Two qubits with XX coupling, and two modes with transverse and quadrature coupling

With Pauli matrices X, Y, Z and untruncated oscillators a and b, in units of a's quantum,
H = X₁X₂ + a†a + b†b + 0.5(X₁ + X₂)(a + a†) + [0.5i(Y₁ − Y₂)b† + h.c.].
Bound the ground energy E from below, by sums of squares and by constraints on the ground state's moments.

Bounds are rounded outwards (lower ones down, upper ones up). Gaps and percentages come from the printed numbers, unless stated otherwise.

H is real and commutes with X₁X₂(−1)^(b†b), Y₁Y₂(−1)^(a†a) and the relabelling (2 → 1, 1 → 2, b → −b). A Ritz state with up to 10 quanta gives E ≤ −1.47754, which is S ≈ 0.478 below the uncoupled level at −1.000. Dropping the squares A†A with A = 0.5(X₁ + X₂) + a and A†A with A = 0.5i(Y₁ − Y₂) + b leaves −1 + 0.5(X₁X₂ + Y₁Y₂), so E ≥ −2.0000, a gap of 1.1 S.

Any other squares A†A may be dropped too, if what remains acts on the qubits alone. Letting A combine a, a†, b, b† and qubit operators of the same symmetry gives −1.6885, closing 60% of that gap. Further terms in A, the best pair first, with the runners-up in brackets:
X₁X₂b and X₁X₂b†: −1.6138, 74% closed (in their place, the pair with Z₁Z₂b would reach about −1.6181 and that with Z₁Z₂a −1.6182).
Z₁Z₂a and Z₁Z₂a†: −1.5419, 88% closed (in their place, the pair with X₁X₂a would reach about −1.5591 and that with Y₁Y₂a −1.6080).
(Z₁a − Z₂a) and (Z₁a† − Z₂a†): −1.5034, 95% closed (in their place, the pair with (i(X₁Y₂a − Y₁X₂a)) would reach about −1.5034 and that with (Z₁b − Z₂b) −1.5419).

Pruned and rounded, such a certificate is H = R + Σ Qᵢⱼvᵢ†vⱼ, with Q positive semidefinite and given by its lower triangle:
v = (X₁ + X₂, i(Y₁Z₂ + Z₁Y₂), a, a†, Z₁Z₂a†),
Q = [0.192; 0.152, 0.13; 0.288, 0.171, 0.866; 0.055, 0.055, −0.004, 0.034; 0.058, 0.057, 0.004, 0.033, 0.034].
v = (i(Y₁ − Y₂), X₁Z₂ − Z₁X₂, b, b†, Z₁a − Z₂a, Z₁a† − Z₂a†, X₁X₂b, X₁X₂b†),
Q = [0.208; −0.124, 0.123; 0.272, −0.123, 0.48; −0.072, 0.04, −0.054, 0.047; 0.042, −0.037, 0.008, −0.032, 0.028; 0.019, −0.002, 0.032, −0.008, 0.002, 0.005; 0.015, 0.12, 0.043, −0.054, 0.008, 0.029, 0.432; 0.068, −0.036, 0.054, −0.043, 0.029, 0.008, 0.054, 0.041].
Expanding reproduces H's terms with oscillators, for example:
X₁a: 0.288 + 0.055 + 0.057 + 0.042 + 0.019 + 0.037 + 0.002 = 0.5
iY₁b: −0.272 − 0.072 − 0.12 − 0.036 = −0.5
a†a: 0.866 + 0.034 + 0.034 + 2·0.028 + 2·0.005 = 1
b†b: 0.48 + 0.047 + 0.432 + 0.041 = 1
iY₁Z₂a: 0.058 − 0.171 + 0.055 + 0.042 − 0.019 + 0.037 − 0.002 = 0
X₁Z₂b: 0.015 + 0.068 − 0.123 + 0.04 = 0
a²: −0.004 + 2·0.002 = 0
b²: −0.054 + 0.054 = 0
Z₁ab: 0.032 − 0.032 = 0
Z₁b†a: 0.008 − 0.008 = 0
What remains is R = −1.472 − 0.054(X₁X₂ − Y₁Y₂) + 0.056Z₁Z₂, whose lowest eigenvalue gives E ≥ −1.528. This short version closes 90% of the first gap.

Allowing every A that is linear in the oscillators is the same as minimizing ⟨H⟩ over moments of degree 2 with all ⟨A†A⟩ ≥ 0, and gives −1.5011. An eigenstate also has ⟨[H, O]⟩ = 0, which that optimum violates. Of the most violated cases, these four gain most, with shares from unrounded bounds:
[H, iY₁b] = 0.5 − 0.5Y₁Y₂ − iY₁b − 2Z₁X₂b − Z₁ab − Z₁a†b has the mean −0.077. Imposed alone, it closes 18% of what is left.
[H, X₁Z₂b] = 0.5(X₁X₂ + Z₁Z₂) − 2iY₂b − X₁Z₂b − i(X₁Y₂ab + X₁Y₂a†b) − X₁X₂b² + X₁X₂b†b − Z₁Z₂b² + Z₁Z₂b†b has the mean −0.081. Imposed alone, it closes 1.4% of what is left.
[H, X₁a] = −0.5 − 0.5X₁X₂ − X₁a − Z₁ab + Z₁b†a has the mean 0.0085. Imposed alone, it closes under 1% of what is left.
[H, iY₁Z₂a] = 0.5(Y₁Y₂ − Z₁Z₂) − iY₁Z₂a + Y₁Y₂a² + Y₁Y₂a†a − Z₁Z₂a² − Z₁Z₂a†a − i(Y₁X₂ab − Y₁X₂b†a) has the mean −0.0089. Imposed alone, it closes under 1% of what is left.
A ground state has ⟨O†[H, O]⟩ ≥ 0 as well, since O cannot lower its energy. The cases that limit the fourth moments are
O = a²: ⟨X₁a†²a + X₂a†²a + 2a†²a²⟩ ≤ 0.
O = ab: ⟨0.5i(Y₁a†b†a − Y₂a†b†a) + 0.5(X₁a†b†b + X₂a†b†b) + 2a†b†ab⟩ ≤ 0.
O = b²: ⟨i(Y₁b†²b − Y₂b†²b) + 2b†²b²⟩ ≤ 0.

In the table O runs over the products whose commutator fits the degree, and ⟨Oᵢ†[H, Oⱼ]⟩ is a positive matrix.
constraints | moments | lower bound | gap/S | time
degree 2: squares | 27 | −1.5011 | 0.049 | 10 ms
and [H, O] | 27 | −1.4876 | 0.021 | 10 ms
and O†[H, O] | 27 | −1.4876 | 0.021 | 20 ms
degree 4: squares alone | 107 | −1.5011 | 0.049 | 60 ms
and O†[H, O] for O = a², ab, b² | 107 | −1.4788 | 0.0026 | 50 ms
and [H, O] | 107 | −1.47809 | 0.0012 | 60 ms
and O†[H, O] | 107 | −1.47806* | 0.0011 | 0.2 s
*Proved, but the solver was too inaccurate to tell whether these constraints give more.
Squares of degree 4 alone gain nothing, as their quartic terms cannot cancel. The solver's residuals are bounded with the ground state's ‖aᵏψ‖ ≤ 1 and ‖bᵏψ‖ ≤ 1, which follow from taking those powers for O. Maximizing ⟨H⟩ under the last row's constraints gives E ≤ −1.463 with no trial state.

With ⟨H⟩ held below the Ritz bound, the sixth row encloses these moments of the equal mixture of ground states:
moment | first row's optimum (uncertified) | proved
⟨X₁X₂⟩ | −0.601 | [−0.623, −0.619]
⟨X₁a⟩ | −0.053 | [−0.0497, −0.0487]
⟨iY₁b⟩ | 0.674 | [0.611, 0.615]
⟨a²⟩ | 0.053 | [0.0487, 0.0497]
⟨a†a⟩ | 0.017 | [0.0143, 0.0154]
⟨b†b⟩ | 0.537 | [0.451, 0.456]